Certified bond orders and spin correlations of 1-phenylhexatriene in the Hubbard model

The molecule is C₁₂H₁₂, with the SMILES C=CC=CC=Cc1ccccc1. Its 12 carbons, numbered in that order, have one π orbital each, and the 12 bonds are 1–2–…–12 and 7–12. The Hamiltonian is H = −Σ tᵢⱼhᵢⱼ + U Σ nᵢ↑nᵢ↓, where hᵢⱼ = Σσ (c†ᵢσ cⱼσ + h.c.) hops along a bond. The hopping tᵢⱼ is 1.1 on 1–2, 3–4 and 5–6, 0.9 on 2–3, 4–5 and 6–7, and 1 on the other bonds, with U = 1.

Consider the lowest state of this finite lattice model with 12 π electrons and total spin S = Sᶻ = 0, or the equal mixture if there are several. We bound its expectation values of 12 local operators X, such as h₁₂, n₁↑n₁↓ and S₁·S₂. A bond's order is ⟨hᵢⱼ⟩/2.

Bounds are rounded outwards (lower ones down, upper ones up). Ratios and percentages come from the printed numbers.

The Hückel levels are ±2.135, ±1.799, ±1.419, ±1.008, ±1 and ±0.484, so 12 free electrons close a shell below a gap of 0.968. Atom by atom, the frontier orbitals are (0.42, 0.19, −0.42, −0.34, 0.33, 0.42, −0.18, −0.23, 0.06, 0.26, 0.06, −0.23) at −0.484 and (0.42, −0.19, −0.42, 0.34, 0.33, −0.42, −0.18, 0.23, 0.06, −0.26, 0.06, 0.23) at 0.484. A Lanczos vector of spin 0 over 853,776 determinants shows that the lowest singlet has ⟨H⟩ ≤ −12.9167, against −12.6914 for the best determinant found, a correlation energy of 0.2253. So that singlet's ⟨X⟩ lies between the least and greatest values over all moments that obey its ceiling on ⟨H⟩, make ⟨A†B⟩ a positive semidefinite matrix, and have ⟨A†Z⟩ = 0 for Z = Σnᵢ − 12 and the total Sᶻ and S⁺. They are also invariant under spin rotations, particle–hole conjugation and the symmetry (8↔12, 9↔11). A and B run over 1, cᵢσ, nᵢ, nᵢ↑nᵢ↓, cᵢ↑cᵢ↓ and the spins Sᵢ and the families below, together with adjoints, spin-rotated images and i ↔ j.

level | added | moments | ⟨H⟩ ≥ | room under the ceiling | room/correlation energy | seconds for all X
1 | nᵢ↓cᵢ↑ on the 12 atoms | 296 | −13.0430 | 0.1263 | 56% | 3.5
2 | Sᶻᵢcⱼ↑ + S⁻ᵢcⱼ↓ on the 12 bonds | 525 | −12.9745 | 0.0578 | 26% | 7.2
3 | Sᶻᵢcₖ↑ + S⁻ᵢcₖ↓ on the 13 pairs i, k two bonds apart; c†ⱼ↓cᵢ↑cᵢ↓ on the 12 bonds; c†ᵢσ cⱼσ′ and cᵢσ cⱼσ′ on the 12 bonds | 1653 | −12.9365 | 0.0198 | 8.8% | 83
4 | stationarity conditions, ⟨[H, A†B]⟩ = 0, true of any eigenstate, for A and B of the form cᵢ↑ or nᵢ↓cᵢ↑ | 1707 | −12.9358 | 0.0191 | 8.5% | 88

Each end of each interval on ⟨X⟩ has its own verified certificate.

X | free electrons | level 1 | level 2 | level 3 | level 4 | symmetry-averaged trial state
h₁₂ | 1.820 | [1.41, 1.95] | [1.57, 1.92] | [1.673, 1.868] | [1.741, 1.807] | 1.789
h₂₃ | 0.815 | [0.37, 1.26] | [0.50, 1.11] | [0.620, 0.972] | [0.750, 0.844] | 0.791
h₃₄ | 1.671 | [1.21, 1.85] | [1.39, 1.80] | [1.523, 1.747] | [1.593, 1.679] | 1.653
h₄₅ | 0.856 | [0.41, 1.31] | [0.55, 1.16] | [0.661, 1.016] | [0.784, 0.895] | 0.830
h₅₆ | 1.682 | [1.22, 1.86] | [1.40, 1.81] | [1.530, 1.753] | [1.599, 1.688] | 1.663
h₆₇ | 0.768 | [0.33, 1.20] | [0.47, 1.06] | [0.589, 0.929] | [0.706, 0.810] | 0.749
h₁₂ − h₆₇ | 1.052 | [0.43, 1.48] | [0.65, 1.34] | [0.819, 1.219] | [0.955, 1.087] | 1.040
n₁↑n₁↓ | 0.250 | [0.09, 0.32] | [0.133, 0.258] | [0.1613, 0.2319] | [0.1868, 0.2054] | 0.1978
n₇↑n₇↓ | 0.250 | [0.131, 0.311] | [0.167, 0.271] | [0.1906, 0.2489] | [0.2063, 0.2354] | 0.2223
S₁·S₂ | −0.310 | [−0.58, 0.58] | [−0.474, −0.283] | [−0.4356, −0.3247] | [−0.3892, −0.3677] | −0.3819
S₁·S₃ | 0.000 | [−0.57, 0.57] | [−0.25, 0.46] | [−0.027, 0.055] | [−0.020, 0.049] | 0.016
S₆·S₇ | −0.055 | [−0.55, 0.55] | [−0.178, 0.011] | [−0.122, −0.020] | [−0.110, −0.029] | −0.063

Level 1 proves that bond 1–2 has a higher order than 6–7. Level 3 proves that the interaction lowers ⟨n₁↑n₁↓⟩, that the interaction lowers ⟨S₁·S₂⟩ and that the interaction lowers ⟨n₇↑n₇↓⟩. No level proves that the spins on atoms 1 and 3 are ferromagnetically correlated, as in the trial state. Subtracting level 4's intervals of h₁₂ and h₆₇ would give [0.931, 1.101], 1.29 times as wide as bounding the difference itself. Stationarity narrows the intervals by 16% for S₁·S₃ up to 81% for S₁·S₂.

A worse trial state raises the ceiling. At level 3 the interval for h₆₇ then grows like this:

ceiling raised by | room | interval | width/√room
0 | 0.0198 | [0.589, 0.929] | 2.4
0.02 | 0.0398 | [0.515, 0.997] | 2.4
0.06 | 0.0798 | [0.410, 1.090] | 2.4
0.3 | 0.3198 | [0.041, 1.385] | 2.4

From the first row to the third, the width goes as the room to the power 0.50, near the ½ expected if the least energy at fixed ⟨X⟩ is quadratic in ⟨X⟩.